The band edge of a layered potential

(a) A particle on the line has H = −d²/dx² + V (ħ²/2m = 1). V is periodic, and each period has layers of widths w = (1/2, 1/2) and heights h = (0, 2). Enclose the bottom E₀ of the spectrum.
(b) As in (a), with h = (0, 4).
(c) As in (a), with h = (0, 6).

Bounds are rounded outwards (lower ones down, upper ones up), the free gap is rounded down, and the rank-one test's sum is rounded up. Percentages come from the rounded numbers as printed.

(a) The bottom belongs to a periodic function, and H ≥ V + W′ − W² for any W. The mean of V is μ = 1, an upper bound. With W′ = μ − V, W passes the interfaces at 0, 1/2, 0 plus a constant, so centring it gives E₀ ≥ 1 − (1/4)² = 15/16 = 0.9375.

On one period −d²/dx² ≥ Δ(1 − |1⟩⟨1|), with Δ ≤ 4π²/(Σw)², the free gap, and |1⟩ the normalized constant. By Cauchy–Schwarz, H ≥ E if E < Δ and Σw/(h + Δ − E) ≤ Σw/Δ. Here 4π² > 39 = Δ, and E = 487/500 passes the rank-one test: 250/19013 + 250/20013 ≤ 0.02564078 ≤ 1/39. So E₀ ≥ 487/500 = 0.974.

For an upper bound let g be periodic with mean zero and g″ = V − μ, so that ∫Vg = −∫g′². At depth t in each layer, the first-order correction is
  g = t/4 − t²/2: ∫g′² = 1/96, ∫g² = 1/3840
  g = t²/2 − t/4: ∫g′² = 1/96, ∫g² = 1/3840
In all ∫g′² = 1/48, ∫g² = 1/1920 and ∫(V − μ)g² = 0. So 1 + g gives E₀ ≤ 1 + (−1/48)/(1 + 1/1920) = 1881/1921 < 0.979178.

So 0.974000 ≤ E₀ ≤ 0.979178, a gap of 25% of the depth below V's mean (0.0208). Numerically (uncertified) E₀ ≈ 0.9791770. On the same scale the lower bounds 0.937500 and 0.974000 miss it by 200% and 25%, and the upper bounds 1.000000 and 0.979178 by 100% and under 0.01%.

(b) The mean of V is μ = 2, an upper bound. With W′ = μ − V, W passes the interfaces at 0, 1, 0 plus a constant, so centring it gives E₀ ≥ 2 − (1/2)² = 7/4 = 1.75.

Here 4π² > 39 = Δ, and E = 379/200 passes the rank-one test: 100/7421 + 100/8221 ≤ 0.0256393 ≤ 1/39. So E₀ ≥ 379/200 = 1.895.

At depth t in each layer, the first-order correction is
  g = t/2 − t²: ∫g′² = 1/24, ∫g² = 1/960
  g = t² − t/2: ∫g′² = 1/24, ∫g² = 1/960
In all ∫g′² = 1/12, ∫g² = 1/480 and ∫(V − μ)g² = 0. So 1 + g gives E₀ ≤ 2 + (−1/12)/(1 + 1/480) = 922/481 < 1.91684.

So 1.89500 ≤ E₀ ≤ 1.91684, a gap of 26% of the depth below V's mean (0.0832). Numerically (uncertified) E₀ ≈ 1.916831. On the same scale the lower bounds 1.75000 and 1.89500 miss it by 201% and 26%, and the upper bounds 2.00000 and 1.91684 by 100% and 0.011%.

(c) The mean of V is μ = 3, an upper bound. With W′ = μ − V, W passes the interfaces at 0, 3/2, 0 plus a constant, so centring it gives E₀ ≥ 3 − (3/4)² = 39/16 = 2.4375.

Here 4π² > 39 = Δ, and E = 69/25 passes the rank-one test: 25/1812 + 25/2112 ≤ 0.0256341 ≤ 1/39. So E₀ ≥ 69/25 = 2.76.

At depth t in each layer, the first-order correction is
  g = 3t/4 − 3t²/2: ∫g′² = 3/32, ∫g² = 3/1280
  g = 3t²/2 − 3t/4: ∫g′² = 3/32, ∫g² = 3/1280
In all ∫g′² = 3/16, ∫g² = 3/640 and ∫(V − μ)g² = 0. So 1 + g gives E₀ ≤ 3 + (−3/16)/(1 + 3/640) = 1809/643 < 2.81338.

So 2.76000 ≤ E₀ ≤ 2.81338, a gap of 29% of the depth below V's mean (0.187). Numerically (uncertified) E₀ ≈ 2.813330. On the same scale the lower bounds 2.43750 and 2.76000 miss it by 201% and 29%, and the upper bounds 3.00000 and 2.81338 by 100% and 0.027%.